Freezing one spin at a time: a lower bound for a 12-site piece of the triangular lattice in the Hubbard model

The sites, with one orbital each, lie on a triangular grid:

               1   2
 3   4   5   6   7   8   9
  10          11      12

The 17 nearest-neighbour bonds are 1–2, 3–4–…–9, 1–6, 1–7, 2–7, 2–8, 3–10, 4–10, 6–11, 7–11, 8–12 and 9–12. The Hamiltonian is H = −t Σ hᵢⱼ + U Σ nᵢ↑nᵢ↓, where hᵢⱼ = Σσ (c†ᵢσ cⱼσ + h.c.) hops along a bond. Here t = 1 and U = 4, so energies are in units of t.

We bound E₀, the lowest energy of this finite lattice model with 10 electrons, from below using only 12×12 matrices.

Bounds are rounded outwards (lower ones down, upper ones up), unless marked “about”. Gaps and percentages come from the printed numbers.

The one-electron levels are −3.372, −2.224, −1.941, −0.889, −0.313, 0.283, 1 (twice), 1.160, 1.367, 1.883 and 2.047, so 10 free electrons close a shell below a gap of 0.596. Minimizing the one-body part and the interaction separately gives about −17.48. From above, the best determinant found, with Sᶻ = 1, gives −9.769 and a Lanczos vector of spin 0 over 627,264 determinants gives E₀ ≤ −11.371, a correlation energy of 1.602.

Every multiplet has a state with five electrons of each spin. Write H = H↑ + H↓, where H↑ has the up spins' one-body terms and half of the interaction. The down electrons don't move in H↑ (a Falicov–Kimball model), so its minimum is found by freezing them on five sites, raising those by 2, and filling the lowest five levels. H↓ has the same minimum. There are 792 patterns, in 428 symmetry classes, and all were bounded in interval arithmetic in 0.02 s. These are the lowest eight and the highest two. A bond is cut if just one of its ends holds a frozen electron.

frozen on | equivalent patterns | bonds cut | moving electrons there | energy ≥
{2, 3, 7, 9, 12} | 2 | 10 | 0.78 | −6.1907
{1, 3, 7, 8, 9} | 4 | 10 | 0.88 | −6.1794
{1, 3, 7, 9, 11} | 4 | 10 | 0.80 | −6.1721
{1, 3, 4, 7, 9} | 4 | 11 | 0.86 | −6.1717
{2, 3, 6, 9, 12} | 2 | 11 | 0.77 | −6.1636
{1, 3, 8, 9, 11} | 4 | 11 | 0.78 | −6.1630
{1, 3, 6, 8, 9} | 4 | 11 | 0.84 | −6.1550
{1, 3, 6, 7, 9} | 4 | 10 | 0.88 | −6.1466
{2, 5, 6, 7, 11} | 1 | 6 | 1.09 | −5.0323
{1, 4, 5, 6, 11} | 1 | 6 | not unique | −5.0037

With {2, 3, 7, 9, 12} frozen, the filled levels are −2.681, −1.837, −1.248, −0.294 and −0.130, and the next is 1.038. Before rounding, the filled levels add up to the table's first energy, so E₀ ≥ 2×(−6.1907) = −12.3814. That closes 83% of the distance from −17.48 to the upper bound and leaves 63% of the correlation energy.

Nothing yet makes the frozen and the moving electrons share one density, as the two spins do at Sᶻ = 0 in any multiplet. Adding Σ wᵢ(nᵢ↑ − nᵢ↓) to H↑ and subtracting it from H↓ leaves H unchanged, and keeps the halves mirror images. A moving electron now pays wᵢ and a frozen one −wᵢ. The table gives mean densities per spin and site for the pattern above, each rounded on its own, and tuned values of w, with w₁ = 0.

equivalent sites | frozen | moving | trial state | w
1 | 0 | 0.70 | 0.41 | 0
2 | 1 | 0.17 | 0.44 | 0.09
3, 10 | 1/2 | 0.35 | 0.41 | −0.04
4 | 0 | 0.46 | 0.41 | 0.05
5 | 0 | 0.69 | 0.48 | 0.23
6 | 0 | 0.43 | 0.44 | 0.15
7 | 1 | 0.20 | 0.39 | 0.03
8 | 0 | 0.65 | 0.37 | 0.03
9, 12 | 1 | 0.14 | 0.38 | −0.05
11 | 0 | 0.74 | 0.47 | 0.14

lowest patterns now | bonds cut | filled levels' sum ≥ | Σw over the pattern | energy ≥
{2, 4, 6, 8, 9} | 12 | −5.6798 | 0.27 | −5.9498
{1, 3, 8, 9, 11} | 11 | −5.8682 | 0.08 | −5.9482
{1, 3, 4, 6, 8} | 12 | −5.7577 | 0.19 | −5.9477
{1, 3, 7, 8, 11} | 10 | −5.7840 | 0.16 | −5.9440
{2, 4, 5, 6, 9} | 10 | −5.4738 | 0.47 | −5.9438
{2, 4, 5, 9, 11} | 10 | −5.4838 | 0.46 | −5.9438

So E₀ ≥ 2×(−5.9498) = −11.8996, and the gap shrinks by 48%, to 33% of the correlation energy. For other U and electron numbers N the same steps give:

U | N | a lowest pattern at w = 0 | bonds cut | E₀ ≥ | with tuned w | E₀ ≤ (determinant)
−4 | 10 | {1, 3, 5, 8, 11} | 13 | −29.835 | −29.450 | −27.186
0.5 | 10 | {1, 3, 7, 9, 12} | 10 | −16.629 | −16.456 | −16.390
2 | 10 | {1, 3, 7, 8, 9} | 10 | −14.471 | −13.988 | −13.167
8 | 10 | {2, 3, 6, 9, 12} | 11 | −10.232 | −9.789 | −6.718
16 | 10 | {1, 2, 3, 9, 11} | 10 | −8.635 | −8.155 | −4.901
4 | 4 | {9, 12} | 2 | −11.046 | −10.528 | −9.980
4 | 6 | {2, 5, 11} | 7 | −14.017 | −13.102 | −11.866
4 | 8 | {1, 3, 5, 11} | 9 | −14.012 | −13.524 | −11.794
4 | 12 | {2, 3, 4, 6, 7, 9} | 13 | −9.505 | −8.781 | −6.144
4 | 14 | {2, 3, 4, 6, 7, 8, 10} | 9 | −3.932 | −2.977 | −0.372
4 | 16 | {1, 2, 4, 5, 6, 7, 8, 11} | 4 | 3.923 | 4.897 | 6.704